Casimir bounds for V₁₀ as a 10-site fragment of the body-centred cubic lattice

All 10 sites are V⁴⁺ (s = 1/2). H = Σ J Sᵢ·Sⱼ over 14 bonds (model values, cm⁻¹):
J = 120 on 1–3, 2–5, 3–7, 5–8
J = 20 on 1–4, 1–5, 2–3, 2–6, 3–8, 4–7, 4–9, 5–7, 6–8, 6–10
Bound E₀, the lowest of its 1024 energies, by splitting H into solvable pieces.

Bounds are rounded outwards (lower ones down, upper ones up). Gaps, the slack and its shares come from the printed numbers.

If H is a sum of pieces, E₀ is at least the sum of their lowest eigenvalues. S(A) sums the spins on the sites A, so S(A)² = Σ s(s+1) + 2Σ Sᵢ·Sⱼ. Two such spins of sizes a and b, coupled to c (written a ⊗ b → c), have S(A)·S(B) = [c(c+1) − a(a+1) − b(b+1)]/2. Images are under the 8 symmetries generated by (2 8) and (1 2)(3 5)(4 6)(7 8)(9 10).

Minimizing each bond, E₀ ≥ −4×120×(1/2)×(1/2 + 1) − 10×20×(1/2)×(1/2 + 1) = −510. That would need S₃·S(1,2,7,8) = −4×0.75 = −3, below its minimum −1.5.

A star is a site with some of its neighbours. A linear program shares the couplings among stars:
  20 S₃·S(1,2,7,8) ≥ −20×(1/2)×(2 + 1) = −30; likewise S₅·S(1,2,7,8)
  20 S₄·S(1,7,9) ≥ −20×(1/2)×(3/2 + 1) = −25; likewise S₆·S(2,8,10)
  100 S₃·S(1,7) ≥ −100×(1/2)×(1 + 1) = −100; likewise S₅·S(2,8)
Pairs in several pieces get their full J: 100 + 20 = 120 on 1–3 (and pairs equivalent by symmetry). So E₀ ≥ −2×30 − 2×25 − 2×100 = −310. Bicliques such as S(3,5)·S(1,2,7,8) gain nothing.

Any state's mean energy bounds E₀ from above. A collinear state with 3, 4, 5, 6 down satisfies every bond and gives −4×30 − 10×5 = −170. In a coupled state Sᵢ acts as gᵢS(A) (projection theorem), with g = 1 at first. Joining A to B adds the energy K times the product S(A)·S(B), where K = Σ J gᵢgⱼ over the bonds between them:
  Align S(1,7) to 1: g = 1/2.
  Align S(2,8) to 1: g = 1/2.
  S(2,8) with S₅, 1 ⊗ 1/2 → 1/2: product (0.75 − 2 − 0.75)/2 = −1, K = 2×120×(1/2) = 120, energy −120; g scales by (2 − 1)/0.75 = 4/3 and −1/3.
  S(2,5,8) with S₁₀, 1/2 ⊗ 1/2 → 1: product (2 − 0.75 − 0.75)/2 = 0.25, K = 0, energy 0; g scales by 1/2 and 1/2.
  S(2,5,8,10) with S₆, 1 ⊗ 1/2 → 1/2: product (0.75 − 2 − 0.75)/2 = −1, K = 2×20×(1/3) + 20×(1/2) = 70/3, energy −70/3; g scales by (2 − 1)/0.75 = 4/3 and −1/3.
  S(1,7) with S₃, 1 ⊗ 1/2 → 1/2: product (0.75 − 2 − 0.75)/2 = −1, K = 2×120×(1/2) = 120, energy −120; g scales by (2 − 1)/0.75 = 4/3 and −1/3.
  S(1,3,7) with S₉, 1/2 ⊗ 1/2 → 1: product (2 − 0.75 − 0.75)/2 = 0.25, K = 0, energy 0; g scales by 1/2 and 1/2.
  S(1,3,7,9) with S₄, 1 ⊗ 1/2 → 1/2: product (0.75 − 2 − 0.75)/2 = −1, K = 2×20×(1/3) + 20×(1/2) = 70/3, energy −70/3; g scales by (2 − 1)/0.75 = 4/3 and −1/3.
  S(1,3,4,7,9) with S(2,5,6,8,10), 1/2 ⊗ 1/2 → 1: product (2 − 0.75 − 0.75)/2 = 0.25, K = 4×20×(−2/9)×(4/9) = −640/81, energy −160/81.
So E₀ ≤ −2×120 − 2×70/3 − 160/81 = −23380/81, with S = 1.

method | certified E₀ | relative gap to −292.97
14 bonds | ≥ −510.00 | 74%
+ 46 stars | ≥ −310.00 | 5.8%
+ 17 bicliques | ≥ −310.00 | 5.8%
+ mixtures of S(A)², S(B)², S(A)·S(B) (0.4 s) | ≥ −310.00 | 5.8%
SDP, ⟨O†O⟩ ≥ 0 for O linear in the spins (17 moments, <0.1 s) | ≥ −510.01 | 74%
SDP, O quadratic (175 moments, 0.2 s) | ≥ −293.43 | 0.16%
collinear | ≤ −170.00 | 42%
coupled | ≤ −288.64 | 1.5%
diagonalization (blocks ≤ 90, <0.1 s) | −292.98 to −292.97 | 0

Uncertified ⟨Sᵢ·Sⱼ⟩, averaged over images, in the ground state (coupled state in brackets): −0.493 (−0.500) on 1–3, −0.363 (−0.333) on 1–4, −0.118 (−0.025) on 1–5, −0.449 (−0.500) on 4–9. The last split's slack, −292.97 + 310 = 17.03, divides among its pieces by how far their means in that state (from unrounded correlations) exceed their minima:
piece | mean | minimum | share with images
20 S₃·S(1,2,7,8) | −24.42 | −30 | 66%
20 S₄·S(1,7,9) | −23.5 | −25 | 18%
100 S₃·S(1,7) | −98.56 | −100 | 17%
Rounding makes the shares total 101%.

Diagonalization finds S = 1 for the ground state. It puts other total spins, led by 0, above −288.66, so at least 4.31 cm⁻¹ higher.